Bounds on the charge dispersion of a superconducting island with Josephson energy −12 cos φ + 0.4 cos 6φ

A superconducting island has H = 4(n − g)² + V in units of its charging energy e²/2C, with V = −12 cos φ + 0.4 cos 6φ. The phase φ has period 2π, and n = −i d/dφ counts Cooper pairs, with no cut-off. The offset charge is g. V has local minima of −11.6 at φ ≈ ±0.173; a local maximum of −11.6 at φ = 0; a local maximum of 12.4 at φ = π. Bound the charge dispersion, Δ, which is the ground energy at g = ½ minus that at g = 0.

Bounds, including derived ones, are rounded outwards (lower ones down, upper ones up). The relative width of Δ's interval comes from the printed numbers.

Gauging g away makes ψ periodic at g = 0 and antiperiodic at g = ½. Let E₀ be the lowest periodic level, and E₊ and E₋ the lowest even and odd antiperiodic ones, so that Δ = min(E₊, E₋) − E₀. In z = cos φ, V = 12.8z⁶ − 19.2z⁴ + 7.2z² − 12z − 0.4. Each of these states has the sign of a known function G, so μₜ = ∫zᵗ Gψ dφ are moments of a positive measure (Handy and Bessis). Write (H − E)Gh = GR, with primes for d/dz. Then ∫GRψ = 0 for h = zᵗ is their recursion, and their Hankel minors are nonnegative.
For E₀, with G = 1 and μ₀ = 1:
  R = (4z² − 4)h″ + 4zh′ + (12.8z⁶ − 19.2z⁴ + 7.2z² − 12z − 0.4 − E)h
  12.8μₜ₊₆ − 19.2μₜ₊₄ + 7.2μₜ₊₂ − 12μₜ₊₁ + [0.4(10t² − 1) − E]μₜ − 4t(t − 1)μₜ₋₂ = 0
  μ₆ = (2 + 5E + 60μ₁ − 36μ₂ + 96μ₄)/64
  μ₇ = (−18μ₁ + 5Eμ₁ + 60μ₂ − 36μ₃ + 96μ₅)/64
  μ₈ = (86 + 15E + 180μ₁ − 264μ₂ + 10Eμ₂ + 120μ₃ + 216μ₄)/128
  μ₄μ₆ − μ₅² = (2μ₄ + 5Eμ₄ + 60μ₁μ₄ − 36μ₂μ₄ + 96μ₄² − 64μ₅²)/64 ≥ 0
For E₊, with G = cos(φ/2) and μ₀ = 1:
  R = (4z² − 4)h″ + (8z − 4)h′ + (12.8z⁶ − 19.2z⁴ + 7.2z² − 12z + 0.6 − E)h
  12.8μₜ₊₆ − 19.2μₜ₊₄ + 7.2μₜ₊₂ − 12μₜ₊₁ + [0.2(20t² + 20t + 3) − E]μₜ − 4tμₜ₋₁ − 4t(t − 1)μₜ₋₂ = 0
  μ₆ = (−3 + 5E + 60μ₁ − 36μ₂ + 96μ₄)/64
  μ₇ = (20 − 43μ₁ + 5Eμ₁ + 60μ₂ − 36μ₃ + 96μ₅)/64
  μ₈ = (71 + 15E + 260μ₁ − 354μ₂ + 10Eμ₂ + 120μ₃ + 216μ₄)/128
  μ₄μ₆ − μ₅² = (−3μ₄ + 5Eμ₄ + 60μ₁μ₄ − 36μ₂μ₄ + 96μ₄² − 64μ₅²)/64 ≥ 0
For E₋, with G = sin(φ/2) and μ₀ = 1:
  R = (4z² − 4)h″ + (8z + 4)h′ + (12.8z⁶ − 19.2z⁴ + 7.2z² − 12z + 0.6 − E)h
  12.8μₜ₊₆ − 19.2μₜ₊₄ + 7.2μₜ₊₂ − 12μₜ₊₁ + [0.2(20t² + 20t + 3) − E]μₜ + 4tμₜ₋₁ − 4t(t − 1)μₜ₋₂ = 0
  μ₆ = (−3 + 5E + 60μ₁ − 36μ₂ + 96μ₄)/64
  μ₇ = (−20 − 43μ₁ + 5Eμ₁ + 60μ₂ − 36μ₃ + 96μ₅)/64
  μ₈ = (71 + 15E + 100μ₁ − 354μ₂ + 10Eμ₂ + 120μ₃ + 216μ₄)/128
  μ₄μ₆ − μ₅² = (−3μ₄ + 5Eμ₄ + 60μ₁μ₄ − 36μ₂μ₄ + 96μ₄² − 64μ₅²)/64 ≥ 0

An h with R > 0 contradicts this, and so excludes E. For G = 1 and E = −5.6,
  h = −z² − 1.6z − 0.2
  h′ = −2z − 1.6
  h″ = −2
  R = −12.8z⁸ − 20.48z⁷ + 16.64z⁶ + 30.72z⁵ − 3.36z⁴ + 0.48z³ − 3.44z² − 12.32z + 6.96
R is positive for −1 < z < 1, with minimum 0.37 at z ≈ 0.609. Here h changes sign at z ≈ −0.137. Kept only where h < 0, so that hR < 0, the test function is a trial state of energy below E, so E₀ < −5.6.
For G = cos(φ/2) and E = −7.367,
  h = −z⁸ − 3z⁷ − 2z⁶ + 3.5z⁵ + 5.1z⁴ + 3.7z³ + 16.9z² + 43.39z + 38.785
  h′ = −8z⁷ − 21z⁶ − 12z⁵ + 17.5z⁴ + 20.4z³ + 11.1z² + 33.8z + 43.39
  h″ = −56z⁶ − 126z⁵ − 60z⁴ + 70z³ + 61.2z² + 22.2z + 33.8
  R = −12.8z¹⁴ − 38.4z¹³ − 6.4z¹² + 102.4z¹¹ + 96.48z¹⁰ − 29.44z⁹ − 155.967z⁸ − 130.349z⁷ + 122.754z⁶ + 132.2365z⁵ − 48.7603z⁴ − 44.9141z³ + 9.6143z² + 3.38813z + 0.240095
R is positive for −1 < z < 1, with minimum 0.012 at z ≈ 0.941. As h > 0 too, the local energy E + R/h exceeds E, and E₊ > −7.367 (Barta).
The table has the best bounds found as more moments are used, each with an exactly checked h. Diagonalization guides the search for E.

moments up to | E₀ | E₊ | E₋ | Δ | seconds
z⁶ | [−11.7, 12.6] | [−10.7, 13.6] | [−10.7, 13.5] | ≤ 25.2 | 0.1
z⁸ | [−8.1, −6.1] | [−7.81, −6.7] | [−0.4, 2.3] | ≤ 1.4 | 0.1
z¹⁰ | [−7.77, −6.97] | [−7.74, −7.01] | [0.89, 1.60] | ≤ 0.76 | 0.1
z¹² | [−7.49, −7.24] | [−7.43, −7.30] | [1.05, 1.44] | ≤ 0.19 | 0.2
z¹⁶ | [−7.3697, −7.3685] | [−7.36465, −7.36376] | [1.21111, 1.21188] | [0.00385, 0.00594] | 0.3
z²⁰ | [−7.3691404, −7.3691360] | [−7.36421807, −7.36421721] | [1.2115006, 1.2115083] | [0.00491793, 0.00492319] | 0.5

The last interval for Δ has a width of 0.0011 times its midpoint. At g = ½ the ground state is even about φ = 0 in this gauge, and the first excitation energy lies in [8.57571781, 8.57572637].

The same method gives Δ as the capacitance is scaled, with V and the unit of energy kept.

factor | Δ
0.5 | [0.0980236, 0.0980248]
1 | [0.00491793, 0.00492319]
2 | [0.00007394089, 0.00007394151]
3 | [0.0000030200, 0.0000030214]